Ground-state bootstrap of a triangle of quartic oscillators with a tail

On the whole of ℝ⁴, with ħ = 1, H = ½(p_x² + p_y² + p_z² + p_w²) + V and
  V = 0.5(x² + y² + z² + w²) + 0.25(x⁴ + y⁴ + z⁴ + w⁴) + (x − y)² + 0.5[(x² − z²)² + (y² − z²)² + (z² − w²)²].
Bound the ground energy E₀ on both sides.

Bounds, including derived ones, are rounded outwards (lower ones down, upper ones up). Widths and growth factors come from the printed numbers, and keep two significant digits.

Expanded, V = 0.75x⁴ − x²z² + 0.75y⁴ − y²z² + 1.75z⁴ − z²w² + 0.75w⁴ + 1.5x² − 2xy + 1.5y² + 0.5z² + 0.5w². The ground state is invariant under w → −w, z → −z, (x, y) → (−x, −y) and (x, y) → (y, x). The partial derivatives of V are
  V_x = 3x³ − 2xz² + 3x − 2y
  V_y = 3y³ − 2yz² − 2x + 3y
  V_z = −2x²z − 2y²z + 7z³ − 2zw² + z
  V_w = −2z²w + 3w³ + w
Stationarity, ⟨[H, O]⟩ = 0, gives
  O = xp_x: ⟨p_x²⟩ = 3⟨x⁴⟩ − 2⟨x²z²⟩ + 3⟨x²⟩ − 2⟨xy⟩
  O = zp_z: ⟨p_z²⟩ = −2⟨x²z²⟩ − 2⟨y²z²⟩ + 7⟨z⁴⟩ − 2⟨z²w²⟩ + ⟨z²⟩
  O = wp_w: ⟨p_w²⟩ = −2⟨z²w²⟩ + 3⟨w⁴⟩ + ⟨w²⟩
So E₀ = ⟨ε⟩, with ε = 2.25x⁴ − 3x²z² + 2.25y⁴ − 3y²z² + 5.25z⁴ − 3z²w² + 2.25w⁴ + 3x² − 4xy + 3y² + z² + w².

Every state has ⟨O†O⟩ ≥ 0, and the ground state also has ⟨O†[H, O]⟩ ≥ 0, as O cannot lower its energy. For O = ∂_x + W, with a polynomial W, these are ⟨P⟩ ≥ 0 and ⟨N⟩ ≥ 0, where
  P = xV_x + W² − W_x, N = ½V_xx − 2WV_x + 0.5|∇W|², and likewise in the other variables.

From below:
  O = ∂_x + 1.7x − 0.6y: P₁ = 3x⁴ − 2x²z² + 5.89x² − 4.04xy + 0.36y² − 1.7
  O = ∂_y − 0.6x + 1.7y: P₂ = 3y⁴ − 2y²z² + 0.36x² − 4.04xy + 5.89y² − 1.7
  O = ∂_z + 1.3z: P₃ = −2x²z² − 2y²z² + 7z⁴ − 2z²w² + 2.69z² − 1.3
  O = ∂_w + 1.2w: P₄ = −2z²w² + 3w⁴ + 2.44w² − 1.2
  ε − 0.5P₁ − 0.5P₂ − 0.5P₃ − 0.5P₄ = 0.75x⁴ − x²z² + 0.75y⁴ − y²z² + 1.75z⁴ − z²w² + 0.75w⁴ − 0.125x² + 0.04xy − 0.125y² − 0.345z² − 0.22w² + 2.95
This equals 2.74 + vᵀGv, where the positive pivots of G's Gaussian elimination show that it is a sum of squares:
  v = (w², z², y², xy, x², 1), G = [0.75, −0.5, 0, 0, 0, −0.11; −0.5, 1.75, −0.5, 0, −0.5, −0.1725; 0, −0.5, 0.75, 0, −0.03, −0.0625; 0, 0, 0, 0.06, 0, 0.02; 0, −0.5, −0.03, 0, 0.75, −0.0625; −0.11, −0.1725, −0.0625, 0.02, −0.0625, 0.21], pivots ≈ 0.75, 1.4, 0.57, 0.060, 0.50, 0.023
Hence E₀ ≥ 2.74.

From above:
  O = ∂_x + 2.7x + 0.2y: N₅ = −16.2x⁴ − 1.2x³y + 10.8x²z² + 0.8xyz² − 11.7x² + 9.6xy + 0.8y² − z² + 5.165
  O = ∂_y + 0.2x + 2.7y: N₆ = −1.2xy³ + 0.8xyz² − 16.2y⁴ + 10.8y²z² + 0.8x² + 9.6xy − 11.7y² − z² + 5.165
  O = ∂_z + 3.6z: N₇ = 14.4x²z² + 14.4y²z² − 50.4z⁴ + 14.4z²w² − x² − y² + 3.3z² − w² + 6.98
  O = ∂_w + 2.5w: N₈ = 10z²w² − 15w⁴ − z² − 0.5w² + 3.625
  −ε − 0.22N₅ − 0.22N₆ − 0.16N₇ − 0.25N₈ = 1.314x⁴ + 0.264x³y − 1.68x²z² + 0.264xy³ − 0.352xyz² + 1.314y⁴ − 1.68y²z² + 2.814z⁴ − 1.804z²w² + 1.5w⁴ − 0.442x² − 0.224xy − 0.442y² − 0.838z² − 0.715w² − 4.29565
This equals −5.3 + vᵀGv:
  v = (w², z², y², xy, x², 1), G = [1.5, −0.902, 0, 0, 0, −0.3575; −0.902, 2.814, −0.84, −0.176, −0.84, −0.419; 0, −0.84, 1.314, 0.132, −0.1, −0.221; 0, −0.176, 0.132, 0.2, 0.132, −0.112; 0, −0.84, −0.1, 0.132, 1.314, −0.221; −0.3575, −0.419, −0.221, −0.112, −0.221, 1.00435], pivots ≈ 1.5, 2.3, 1.0, 0.18, 0.79, 0.023
Hence E₀ ≤ 5.3.

Give weight 1 to x, y, z and w and weight 2 to each momentum. Both conditions, for all O up to a total weight, and stationarity, for products of two such O, form a semidefinite program in the moments. Its least and greatest ⟨H⟩ bound E₀, and its duals are checked exactly. The width between the bounds is relative to the zero-point energy, E₀ − min V ≈ 3.45.

constraints | free moments | lower | upper | width | seconds
⟨V⟩ with position moments only | 14 | 0 | none | — | 0.08
weight 2, without ⟨O†[H, O]⟩ ≥ 0 | 14 | 2.78 | none | — | 0.1
weight 2 (19 operators) | 14 | 2.78 | 5.14 | 0.68 | 0.2
weight 3 (55 operators) | 40 | 3.4401 | 3.518 | 0.023 | 0.5
weight 4 (140 operators) | 93 | 3.446532 | 3.4481 | 4.5×10⁻⁴ | 2
weight 5 (316 operators) | 205 | 3.4466187 | 3.4466243 | 1.6×10⁻⁶ | 21

Trial states give E₀ ≤ 3.508 (Hartree product) and E₀ ≤ 3.4466198 (15 oscillator states a variable). The bootstrap's upper bound passes the first at weight 4.

With constraints left out at weight 4, each bound's distance from the opposite end of the best interval, [3.4466187, 3.4466198], grows by the factor in brackets:

restriction | lower | upper
momenta appear in no product | 3.430 (×190) | 4.80 (×910)
no O above weight 2 mixes variables | 3.402 (×510) | 3.57 (×83)
no O above weight 2 mixes three variables | 3.44651 (×1.3) | 3.4484 (×1.2)
⟨O†O⟩ only without momenta | 3.01 (×5000) | 3.61 (×110)
no O of weight 4 acts on x or y | 3.4444 (×25) | 3.475 (×19)

The same constraints bound other means. The further columns are uncertified.

mean of | certified at weight 4 | a loose optimum at weight 2, without ⟨O†[H, O]⟩ ≥ 0 | Hartree product state
x² | [0.25353, 0.25384] | 0.34 | 0.24
z² | [0.2519, 0.2533] | 0.40 | 0.25
w² | [0.29578, 0.29655] | 0.41 | 0.30
xy | [0.05876, 0.05902] | 0.12 | 0 within 10⁻⁴
z²w² | [0.07865, 0.07949] | 0.16 | 0.074
y²w² | [0.07514, 0.07563] | 0.14 | 0.070
x⁴ | [0.18070, 0.18097] | 0.11 | 0.16
p_x² | [1.05071, 1.05118] | 0.85 | 1.06

The covariance of x and y is in [0.05876, 0.05902], so they are correlated. O = x + y − 0.06x³ − 0.03x²y − 0.03xy² + 0.05xz² − 0.06y³ + 0.05yz² has zero mean, ⟨O[H, O]⟩ ≤ 0.9196 and ⟨O²⟩ ≥ 0.5766, so E₁ − E₀ ≤ 1.595 (diagonalization gives 1.592). The harmonic approximation min V + ½Σω, with min V ≈ 0 and ω ≈ 1, 1, 1, 2.24, gives 2.62, which is provably too low.